Bounds on Li₂He⁶⁺ (line with spacings R and 2R, R = 1 bohr) carried over from other molecules

Two electrons move in the continuum around fixed nuclei: Li(1), Li(2) and He lie on a line in that order, with spacings R and 2R, where R = 1. In atomic units Ĥ = h₁ + h₂ + 1/r₁₂, with h = −∇²/2 − 3/r_Li(1) − 3/r_Li(2) − 2/r_He. Energies omit the nuclear repulsion, 9/1 + 6/2 + 6/3 = 14. The point group is C∞v, of whose rotations about the z axis only multiples of 45° are used to sort the states. How well do certified results for other charges and sizes bound the energy E of its lowest singlet and triplet, with no new integral?

Bounds are rounded outwards (lower ones down, upper ones up), with L/κ and its weighted sum rounded down and the cost of missing charge up. Percentages come from the printed numbers.

Let another molecule have the certified lower bound L, and fit on some of these centres when enlarged κ times. Scaling gives κT − ΣZ/r + 1/r₁₂ ≥ L/κ with its charges Z, where T is the kinetic energy. From a library of solved molecules of comparable charge and size, a linear program picks some, with weights w that use no more repulsion than Ĥ has (Σw ≤ 1), and leave a share t = 1 − Σwκ ≥ 0 of T. If charges totalling z are missing once w is rounded down, they and tT are bounded like a hydrogenic atom, which costs z²/t for singlets and 5z²/(8t) for triplets. Then E is at least Σ wL/κ less that cost. Each row names a molecule, its charges and the centres that it is put on, and κ is the first two centres' distance here over that in the molecule (rounded up if irrational).

singlets of diatomics | L | κ | Z at Li(1) | Z at Li(2) | Z at He | L/κ | w
Li₂⁴⁺ (3, 3) on Li(2), He | −10.670 | 2/3 = 2/3 | 0 | 3 | 3 | −16.005 | 14/45
Be₂⁶⁺ (4, 4) on Li(1), Li(2) | −23.854 | 1/1 = 1 | 4 | 4 | 0 | −23.854 | 7/18
B₂⁸⁺ (5, 5) on Li(1), Li(2) | −34.558 | 1/1 = 1 | 5 | 5 | 0 | −34.558 | 4/45
B₂⁸⁺ (5, 5) on Li(1), He | −29.508 | 3/2 = 1.5 | 5 | 0 | 5 | −19.672 | 0.2
C₂¹⁰⁺ (6, 6) on Li(2), He | −43.354 | 2/1.5 = 4/3 | 0 | 6 | 6 | −32.516 | 0.01
weighted sum |  | 674/675 | 3 | 449/150 | 299/150 | −21.5873 | 899/900

With z = 1/150 + 1/150 and t = 1/675, E ≥ −21.5873 − 0.1200 = −21.7073.

singlets of up to three centres | L | κ | Z at Li(1) | Z at Li(2) | Z at He | L/κ | w
He₃⁴⁺ (2, 2, 2) on Li(1), Li(2), He | −8.221 | 1/1.25 = 0.8 | 2 | 2 | 2 | −10.277 | 4/9
Li₃⁷⁺ (3, 3, 3) on Li(1), Li(2), He | −19.680 | 1/0.8 = 1.25 | 3 | 3 | 3 | −15.744 | 10/27
B₂⁸⁺ (5, 5) on Li(1), Li(2) | −32.327 | 1/1.25 = 0.8 | 5 | 5 | 0 | −40.409 | 1/9
C₂¹⁰⁺ (6, 6) on Li(1), Li(2) | −50.861 | 1/0.8 = 1.25 | 6 | 6 | 0 | −40.689 | 2/27
weighted sum |  | 1 | 3 | 3 | 2 | −17.9026 | 1

No charge is missing, so E ≥ −17.9026. From above, the library's best singlet trial function for this shape, that of Li₂H⁵⁺ (3, 3, 1) on Li(1), Li(2), He, with κ = 1, has T ≤ 8.086, 1/r₁₂ ≤ 1.362 and Σ1/r ≥ 3.953 at Li(1), 4.168 at Li(2) and 0.830 at He, so E ≤ 8.086 + (1.362 − 3·3.953 − 3·4.168 − 2·0.830) ≤ −16.575.

triplets of diatomics | L | κ | Z at Li(1) | Z at Li(2) | Z at He | L/κ | w
BeLi⁵⁺ (4, 3) on Li(1), Li(2) | −17.246 | 1/1.25 = 0.8 | 4 | 3 | 0 | −21.558 | 0.047
BeLi⁵⁺ (4, 3) on Li(2), He | −14.909 | 2/2.5 = 0.8 | 0 | 4 | 3 | −18.637 | 0.375
Be₂⁶⁺ (4, 4) on Li(1), Li(2) | −22.842 | 1/1 = 1 | 4 | 4 | 0 | −22.842 | 0.179
BLi⁶⁺ (5, 3) on Li(1), He | −19.815 | 3/2.5 = 1.2 | 5 | 0 | 3 | −16.513 | 0.291
C₂¹⁰⁺ (6, 6) on Li(1), Li(2) | −49.728 | 1/0.8 = 1.25 | 6 | 6 | 0 | −39.783 | 0.105
weighted sum |  | 0.99705 | 2.989 | 2.987 | 1.998 | −21.0734 | 0.997

With z = 0.011 + 0.013 + 0.002 and t = 0.00295, E ≥ −21.0734 − 0.1433 = −21.2167.

triplets of up to three centres | L | κ | Z at Li(1) | Z at Li(2) | Z at He | L/κ | w
BeHe₂⁶⁺ (2, 4, 2) on Li(1), Li(2), He | −16.158 | 1/1 = 1 | 2 | 4 | 2 | −16.158 | 0.5
BeHe₂⁶⁺ (4, 2, 2) on Li(1), Li(2), He | −16.109 | 1/1 = 1 | 4 | 2 | 2 | −16.109 | 0.5
weighted sum |  | 1 | 3 | 3 | 2 | −16.1335 | 1

No charge is missing, so E ≥ −16.1335. From above, the library's best triplet trial function for this shape, that of Li₂H⁵⁺ (3, 3, 1) on Li(1), Li(2), He, with κ = 1, has T ≤ 10.438, 1/r₁₂ ≤ 0.935 and Σ1/r ≥ 4.149 at Li(1), 4.159 at Li(2) and 0.839 at He, so E ≤ 10.438 + (0.935 − 3·4.149 − 3·4.159 − 2·0.839) ≤ −15.229.

Solving this system directly shows the losses. In brackets is each bound's distance from the direct upper bound, relative to the ionization energy (the ion's ground energy, from a separate trial function, less this level's upper bound: −9.031 + 16.581 = 7.550 for ¹Σ⁺, −9.031 + 15.236 = 6.205 for ³Σ⁺):

spin | direct enclosure | direct, without electron repulsion | carried lower bounds | carried upper bound
singlet | [−16.5818912, −16.5818490] | −18.074 (20%) | −21.7073 (68%), −17.9026 (17%) | −16.575 (0.091%)
triplet | [−15.2365658, −15.2365198] | −16.199 (16%) | −21.2167 (96%), −16.1335 (14%) | −15.229 (0.12%)

The carried bounds alone put the triplet at least 0.4415 above the singlet.